Is there a bond in the 5fδ state of BeHe⁵⁺?

An electron in ℝ³ has H = −½Δ − 4/r_A − 2/r_B in atomic units, with A and B fixed R apart. In ξ = (r_A+r_B)/R and η = (r_B−r_A)/R, the level that becomes 5f in the united atom, 5fδ, has axial angular momentum m = 2, one node in ξ and one node in η. With its energy E(R), does W = E + 8/R have a well, or dip under its limit at infinite R?

Bounds are rounded outwards (lower ones down, upper ones up), with distances after "good to" rounded up. The percentage and the limit on t come from the printed numbers, and are rounded down.

4dδ and 5fδ never cross, so at large R they end at −1/2 (n = 4 on A) and −8/25 (n = 5 on A), 5fδ with parabolic numbers n₁ = 1, n₂ = 1. There W ≈ −8/25 + 6/R + 75/(2R³) (uncertified), which repels at long range through the charges 2 and 3 of the fragments.

With E = −2p²/R², 2r_Ar_B(H−E) is the sum of X = −∂(ξ²−1)∂ + 4/(ξ²−1) + p²(ξ²−1) − 6Rξ on ξ > 1 and Y = −∂(1−η²)∂ + 4/(1−η²) + p²(1−η²) − 2Rη on |η| < 1. X's second eigenvalue α and Y's second β grow with p and cancel at the level, so 5fδ lies above a trial energy exactly when α + β > 0 there. On Laguerre and Legendre series, X and Y are diagonal plus a sum of squares. Dropping the squares beyond a cut gives exact floors under α and β, and zeroing the coefficients beyond it gives ceilings. At R = 82, cuts at N Laguerre and L Legendre terms give:
N | L | W ≥ | W ≤ | above −8/25?
3 | 13 | −0.4613 | −0.1980 | undecided
3 | 15 | −0.3148 | −0.2214 | yes
3 | 17 | −0.3007 | −0.2361 | yes
3 | 19 | −0.2683 | −0.2434 | yes
3 | 21 | −0.2510 | −0.2460 | yes
3 | 24 | −0.2471 | −0.2467 | yes

By the virial theorem the product RE falls as R grows, with slope −⟨−½Δ⟩. So a floor under E at R keeps W ≥ −8/25 inwards as far as (RE + 8)/(−8/25). From R = 100:
E(100) ≥ −0.34, so RW ≥ 100×(−0.34) + 8 = −26, good to 82.
E(82) ≥ −0.345, so RW ≥ 82×(−0.345) + 8 = −20.29, good to 64.
E(64) ≥ −0.352, so RW ≥ 64×(−0.352) + 8 = −14.528, good to 46.
E(46) ≥ −0.364, so RW ≥ 46×(−0.364) + 8 = −8.744, good to 28.
E(28) ≥ −0.391, so RW ≥ 28×(−0.391) + 8 = −2.948, good to 10.
E(10) ≥ −0.505, so RW ≥ 10×(−0.505) + 8 = 2.95, which isn't negative.
These 6 steps (0.1 s) prove W ≥ −8/25 for all R ≤ 100. They exclude neither a well above −8/25 nor one beyond 100. The 6/R alone would allow steps of 6/(8/25) ≈ 18.8; the first is 18, and the shortest but the last 18.

At R = 82, E ≤ −0.34432 lies at least 0.0243 under −8/25, which is at least 24.9% of the repulsion 8/82. Multiplying both charges by t and dividing R by t multiplies E by t² and the repulsion by t³, so 5fδ would dip under its limit for t < 0.249.